Cutting the dication of pentaphene into fragments: lower bounds in the Hubbard model

The neutral parent is C₂₂H₁₄, with the SMILES c1ccc2cc3c(ccc4cc5ccccc5cc43)cc2c1. Its 22 carbons, numbered in that order, have one π orbital each, and the 26 bonds are 1–2–…–19, 20–21–22, 1–22, 4–21, 6–19, 7–20, 10–19 and 12–17. The Hamiltonian is H = −t Σ hᵢⱼ + U Σ nᵢ↑nᵢ↓, where hᵢⱼ = Σσ (c†ᵢσ cⱼσ + h.c.) hops along a bond. Here t = 1 and U = 4, so energies are in units of t.

We bound E₀, the lowest energy of this finite lattice model with 20 π electrons, using interacting pieces of at most six atoms.

Bounds are rounded outwards (lower ones down, upper ones up), unless marked “about”. Gaps and percentages come from the printed numbers.

From above, the best determinant found, which breaks spin symmetry with |n↑ − n↓| up to 0.77, gives −13.595 and a matrix-product state of bond dimension 300 gives E₀ ≤ −16.843, with a hopping energy of −25.0. For a lower bound, put xᵢ = nᵢ − 1 and qᵢ = xᵢ²/2. Since Σxᵢ = −2, the on-site terms equal 4Σqᵢ − 4, and any multiple μ(Σxᵢ + 2) can be subtracted. If H is cut into pieces, E₀ is at least the sum of their lowest eigenvalues, each taken over all electron numbers N and spins S (Anderson's bound).

Start with the hexagons. Each term is shared equally among those of the five pieces that contain it. Here μ = −1.2, which leaves a constant of −1.6. Like pieces share a row.

piece | how many | N, S | energy ≥
−(h₁₂ + h₁,₂₂ + h₂₃ + h₃₄ + h₂₁,₂₂) − 0.5h₄,₂₁ + 4(q₁ + q₂ + q₃ + q₂₂) + 2(q₄ + q₂₁) + 1.2(x₁ + x₂ + x₃ + x₂₂) + 0.6(x₄ + x₂₁) | 2 | 6, 0 | −3.733
−(h₄₅ + h₅₆ + h₇,₂₀ + h₂₀,₂₁) − 0.5(h₄,₂₁ + h₆₇) + 2(q₄ + q₆ + q₇ + q₂₁) + 4(q₅ + q₂₀) + 0.6(x₄ + x₆ + x₇ + x₂₁) + 1.2(x₅ + x₂₀) | 2 | 5, 1/2 | −3.687
−0.5(h₆₇ + h₁₀,₁₉) − (h₆,₁₉ + h₇₈ + h₈₉ + h₉,₁₀) + 2(q₆ + q₇ + q₁₀ + q₁₉) + 4(q₈ + q₉) + 0.6(x₆ + x₇ + x₁₀ + x₁₉) + 1.2(x₈ + x₉) | 1 | 6, 0 | −3.873

So E₀ ≥ −1.6 − 2×3.733 − 2×3.687 − 3.873 = −20.313. The pieces' ground states disagree: ⟨h₄,₂₁⟩ is 0.63 in {4, 5, 6, 7, 20, 21} but 0.76 in {1, 2, 3, 4, 21, 22} (the symmetry-averaged trial state has 0.84), and ⟨q₇⟩ is 0.133 in {6, 7, 8, 9, 10, 19} but 0.170 in {4, 5, 6, 7, 20, 21} (the trial state has 0.155). Moving a little of a term to the piece where it contributes the higher energy raises the sum.

The next table tunes the shares, then adds a free-electron piece that spans the whole graph (its minimum is −Σ|one-electron levels|), and then lets overlapping pieces trade terms Sᵢ·Sⱼ, xᵢxⱼ and longer hops that cancel in the sum. Each entry has its own tuned μ.

pieces | how many | atoms in each | equal | tuned | free piece | trades | gap/hopping energy | seconds
bonds | 26 | 2 | −33.83 | −33.56 | −26.06 | −26.06 | 37% | 3.2
stars (an atom and its neighbours) | 22 | 3–4 | −22.36 | −20.75 | −20.75 | −20.48 | 15% | 5.6
connected triples | 38 | 3 | −24.63 | −23.62 | −22.75 | −21.93 | 20% | 7.7
hexagons | 5 | 6 | −20.26 | −20.06 | −19.96 | −19.65 | 11% | 14
connected sets of four | 63 | 4 | −23.90 | −20.26 | −20.26 | −19.80 | 12% | 37
bonds with all their neighbours | 26 | 4–6 | −21.89 | −19.61 | −19.61 | −19.06 | 8.9% | 42

For the bonds with all their neighbours, the three steps remove 45%, 0% and 11% of the equal shares' gap. Without the free piece, the tuned bonds do worse than simply dropping U, which gives about −29.89.

Here is a whole certificate on the hexagons, with the shares from the column “tuned” rounded. Here μ = −1.3, which leaves a constant of −1.4. Copies are images under the twofold symmetry of H. A piece's slack is its mean in the symmetry-averaged trial state less its bound.

piece | copies | N, S | energy ≥ | slack
−(h₁₂ + h₁,₂₂ + h₂₃ + h₃₄ + h₂₁,₂₂) − 0.6h₄,₂₁ + 4(q₁ + q₂ + q₃ + q₂₂) + 2.2(q₄ + q₂₁) + 1.3(x₁ + x₂ + x₃ + x₂₂) + 0.8(x₄ + x₂₁) | 2 | 5, 1/2 | −3.768 | 0.384
−(h₄₅ + h₅₆ + h₇,₂₀ + h₂₀,₂₁) − 0.4(h₄,₂₁ + h₆₇) + 1.8(q₄ + q₂₁) + 4(q₅ + q₂₀) + 1.7q₆ + 1.9q₇ + 0.5(x₄ + x₇ + x₂₁) + 1.3(x₅ + x₂₀) + 0.4x₆ | 2 | 6, 0 | −3.644 | 0.828
−0.6(h₆₇ + h₁₀,₁₉) − (h₆,₁₉ + h₇₈ + h₈₉ + h₉,₁₀) + 2.3(q₆ + q₁₉) + 2.1(q₇ + q₁₀) + 4(q₈ + q₉) + 0.9(x₆ + x₁₉) + 0.8(x₇ + x₁₀) + 1.3(x₈ + x₉) | 1 | 6, 0 | −3.875 | 0.833

So E₀ ≥ −1.4 − 2×3.768 − 2×3.644 − 3.875 = −20.099. The slacks of all copies add up to 3.257, which is this certificate's gap up to rounding, and 51% of that lies in the piece on {4, 5, 6, 7, 20, 21} and its image. The best entry in the table of all the cuts gives −19.06 ≤ E₀ ≤ −16.843.